Order of two Bloch levels at Γ in a face-centred cubic lattice with space group F4̄3m

A particle in the infinite continuum has H = −∇² + V, with

V = 1.5 C₁ + 0.8 C₂
C₁ = cos x cos y cos z
C₂ = sin x sin y sin z

Lengths are in units of a/2π and energies of (2πħ/a)²/2m, for a cube of side a. Reciprocal vectors G = (h, j, l) have integer entries that are all even or all odd, and |G|² = h² + j² + l².

At Bloch vector k = (0, 0, 0), sector A is even under (x, y, z) → (−x, y, −z), and odd under (y, x, z). Sector B is even under (−z, y, −x) and (z, x, y). Bound their lowest levels, E_A and E_B, and Δ = E_B − E_A. “+ cyclic” adds the two images, under x → y → z → x, of all the terms before it in its sum.

Bounds and percentage ranges are rounded outwards (lower limits down, upper ones up). Percentages and bounds on Δ come from the printed numbers.

Term by term V ≥ −(1.5×1 + 0.8×1) = −2.3, and subdividing the cell proves V ≥ v = −1.51.

Sector A has symmetrized waves of kinetic energy 4, 8, 11, …, of which nine are needed.

function | kinetic energy t | mean square
f₁ = cos 2x − cos 2y | 4 | 1
f₂ = cos 2x cos 2z − cos 2y cos 2z | 8 | 1/2
f₃ = cos 3x cos y cos z − cos x cos 3y cos z | 11 | 1/4
f₄ = sin 3x sin y sin z − sin x sin 3y sin z | 11 | 1/4
f₅ = cos 4x − cos 4y | 16 | 1
f₆ = cos 4x cos 2y − cos 2x cos 4y | 20 | 1/2
f₇ = cos 4x cos 2z − cos 4y cos 2z | 20 | 1/2
f₈ = cos 4x cos 2y cos 2z − cos 2x cos 4y cos 2z | 24 | 1/4
f₉ = sin 4x sin 2y sin 2z − sin 2x sin 4y sin 2z | 24 | 1/4

C₁f₁ = (1/2) f₃
C₂f₁ = (1/2) f₄
Vf₁ = 0.75 f₃ + 0.4 f₄
C₁f₃ = (1/8) f₁ + (1/8) f₂ + (1/8) f₅ + (1/8) f₆ + (1/8) f₇ + (1/8) f₈
C₂f₃ = (1/8) f₉
Vf₃ = 0.1875 f₁ + 0.1875 f₂ + 0.1875 f₅ + 0.1875 f₆ + 0.1875 f₇ + 0.1875 f₈ + 0.1 f₉

So f₁ has energy θ = 4, and squared couplings (after normalization) w₃ = 0.75²/4 = 0.140625 and w₄ = 0.4²/4 = 0.04. Orthogonal to f₁ and f₃, H ≥ t + v ≥ 8 − 1.51 = 6.49. So E = 3.9725 is a lower bound if the Schur complement of H − E on f₁ and f₃ is nonnegative. Each other function lowers that by at most the product of its couplings over t + v − E, which leaves [[a, b], [b, c]], with
a = 0.0275 − 0.04/5.5175 ≥ 0.02025
c = 1.756875 − (9/512)/2.5175 − (9/256)/10.5175 − (9/256)/14.5175 − (289/25600)/18.5175 ≥ 1.74351
b = 0.1875
As a > 0 and ac ≥ b², E_A ≥ 3.9725. From above, f₁ + u f₃ has energy (4 + 0.375 u + 2.75 u²)/(1 + 0.25 u²), and u = −0.11 gives E_A ≤ 3.9800.

Sector B starts at t = 0, 3, 3, …, of which seven are needed.

function | t | mean square
g₁ = 1 | 0 | 1
g₂ = cos x cos y cos z | 3 | 1/8
g₃ = sin x sin y sin z | 3 | 1/8
g₄ = cos 2x + cos 2y + cos 2z | 4 | 3/2
g₅ = cos(2x + 2y) + cos(2x − 2y) + cyclic | 8 | 3
g₆ = cos 2x cos 2y cos 2z | 12 | 1/8
g₇ = sin 2x sin 2y sin 2z | 12 | 1/8

C₁g₁ = g₂
C₂g₁ = g₃
Vg₁ = 1.5 g₂ + 0.8 g₃
C₁g₂ = (1/8) g₁ + (1/8) g₄ + (1/16) g₅ + (1/8) g₆
C₂g₂ = (1/8) g₇
Vg₂ = 0.1875 g₁ + 0.1875 g₄ + 0.09375 g₅ + 0.1875 g₆ + 0.1 g₇

Here θ = 0, and w₂ = 1.5²/8 = 0.28125 and w₃ = 0.8²/8 = 0.08. Keeping g₁ and g₂, with E = −0.145 below 3 − 1.51:
a = 0.145 − 0.08/1.635 ≥ 0.096
c = 0.393125 − (27/512)/2.635 − (27/1024)/6.635 − (289/51200)/10.635 ≥ 0.3686
b = 0.1875
As a > 0 and ac ≥ b², E_B ≥ −0.145. From above, g₁ + u g₂ has energy (0.375 u + 0.375 u²)/(1 + 0.125 u²), and u = −0.49 gives E_B ≤ −0.090.

So far −4.125 ≤ Δ ≤ −4.0625, which already puts B lower. Now let P project on a sector's n functions of least kinetic energy, listed above or not. Ritz's upper bound ignores the rest. Schur's lower bound keeps the couplings to them, but lowers V to −1.51 among them. Aronszajn's lowers W = V + 1.51 ≥ 0 to WP(PWP)⁻¹PW, and also bounds the second level, which Temple's inequality needs.

sector | n | Ritz (upper) | Schur | Aronszajn | Temple | (upper − best lower)/splitting | time
A | 1 | 4.000 | 3.967 | 3.967 | 3.927 | 0.81% | 5 ms
A | 4 | 3.974266 | 3.974191 | 3.974192 | 3.974006 | 0.0018% | 4 ms
A | 10 | 3.9742069 | 3.9741978 | 3.9741979 | 3.9741649 | 0.00022% | 4 ms
B | 1 | 0.00 | −0.22 | −0.19 | −0.25 | 4.6% | 6 ms
B | 3 | −0.1159 | −0.1202 | −0.1196 | −0.1234 | 0.090% | 6 ms
B | 7 | −0.11872 | −0.11889 | −0.11889 | −0.11935 | 0.0042% | 7 ms
B | 19 | −0.11886419 | −0.11886420 | −0.11886420 | −0.11886420 | 2.4×10⁻⁷% | 5 ms

Hence −4.09307110 ≤ Δ ≤ −4.09306209, and B is lower. Among all the levels at this k (uncertified), E_A is shared by bands 10 and 11 and E_B is band 1.

First-order perturbation theory gives Δ = −4. Second order gives 4 − 0.180625/7 ≈ 3.97419643 for A, which is provably too low, by 0.000035% to 0.00026% of |Δ|. For B it gives 0 − 0.36125/3 ≈ −0.12041667, which is provably too low, by about 0.038% of |Δ|.

Against E_B ≈ −0.1188642, at n = 7 the Ritz value, −0.1187221, is 0.0001421 too high and the Schur bound, −0.1188838, is 0.0000196 too low. The omitted part of the state has mean kinetic energy 12.04 and mean potential −0.1 (uncertified), where the bound assumes −1.51. Giving every omitted function the least of their kinetic energies, 12, makes the Schur bound −0.1188843, which changes its error by under 5%. Using the floor −2.3 instead makes the Schur bound −0.1188968, which multiplies its error by 1.7.